P–H stretches of the methylphosphonium ion with 2 quanta

In the methylphosphonium ion (SMILES C[PH3+]), take 3 P–H bonds that share their P atom, namely those of the PH₃ group, and no other motion. With Δrᵢ a bond's extension and Morse parameters a = 1.6 Å⁻¹, let xᵢ = aᵢΔrᵢ ∈ ℝ, pᵢ = −i∂/∂xᵢ and yᵢ = 1 − exp(−xᵢ). Masses, angles and B3LYP/def2-SVP force constants, rounded, give in cm⁻¹

H = 44.2(p₁² + p₂² + p₃²) − 0.8(p₁p₂ + p₁p₃ + p₂p₃) + 36100(y₁² + y₂² + y₃²) − 30(y₁y₂ + y₁y₃ + y₂y₃).

With eigenvalues E₀ ≤ E₁ ≤ … counted by multiplicity, enclose the cluster E₄ to E₉, in which the bonds share 2 quanta. All claims are about this model, not about experiment.

Bounds, including derived ones and the highest Ritz value, are rounded outwards (lower ones down, upper ones up), and the fraction paid for each cross term is rounded up. Percentages come from the printed numbers.

Uncoupled, the Morse levels are 2526.357(v + ½) − 44.2(v + ½)². In products of those states the cluster's diagonal energies are 8543.8 for |200⟩, |020⟩, |002⟩; 8632.2 for |110⟩, |101⟩, |011⟩. Moving one quantum gives elements such as ⟨200|H|110⟩ = −15.6 and ⟨110|H|101⟩ = −11.3; for harmonic bonds 1 and 2 with a single quantum it would be −0.4·28.58 − 15/28.58 = −12.0, where 28.58 is √(36100/44.2). The eigenvalues of this block are the usual local-mode estimate, and are not bounds.

To count levels, pay for each cross term out of its two squares (2|ab| ≤ a² + b²). That leaves 0.98 of the pᵢ² terms and 0.998 of the yᵢ² terms, so H is at least a sum of Morse oscillators with levels 2498.464(v + ½) − 43.316(v + ½)². It gives E₄ ≥ 8452.2, which is 78.3 too low. But it has just 10 states with at most 2 quanta, and the lowest of the others, |003⟩, proves E₁₀ ≥ 10690.8.

That is 2045 above the highest Ritz value in those 10 products, 8645.88, so Temple's inequality, with that Ritz vector's variance, gives E₉ ≥ 8645.57. For the other levels it would divide by spacings inside the cluster. Lehmann's method needs only the outer gap: if (H − λ)(H − 10690.8) is negative on a j-dimensional space, then E_(10−j) > λ. The table gives the distance between Lehmann's and Ritz's bounds before rounding (but with their floating-point margins), for three levels and for the widest in the cluster, which is also given relative to the cluster's spread of 115.

quanta in the basis | functions | E₀ | E₄ | E₉ | widest | widest/spread | time
≤ 2 | 10 | 0.0035 | 0.49 | 0.30 | 0.51 | 0.44% | 40 ms
≤ 4 | 35 | 1.9×10⁻⁵ | 0.058 | 0.030 | 0.058 | 0.050% | 70 ms
≤ 6 | 84 | 3.0×10⁻⁷ | 0.00054 | 0.00029 | 0.00054 | 0.00047% | 100 ms
≤ 8 | 165 | 1.6×10⁻⁷ | 8.7×10⁻⁶ | 4.4×10⁻⁶ | 8.7×10⁻⁶ | 7.6×10⁻⁶% | 500 ms

The best enclosures are 3756.28870 ≤ E₀ ≤ 3756.28871 and the following. The last column is the Ritz state's weight on products with all quanta in one bond, uncertified.

level | enclosure | block's eigenvalue | which is | weight
E₄ | [8530.48401, 8530.48403] | 8530.689 | too high | 0.86
E₅, E₆ | [8541.63085, 8541.63086] | 8541.807 | too high | 0.98
E₇ | [8621.65235, 8621.65237] | 8621.823 | too high | 0.14
E₈, E₉ | [8645.74567, 8645.74568] | 8645.878 | too high | 0.02

The same calculation encloses the lower clusters. The lowest 3 levels of a cluster span [34.063, 34.064] with 1 quantum and [11.146, 11.147] with 2. So for these P–H bonds the span provably shrinks from 1 to 2 quanta.

Gaps and ratios use the printed bounds unless stated. Intermediate decimals and uncertified values are each rounded from full precision.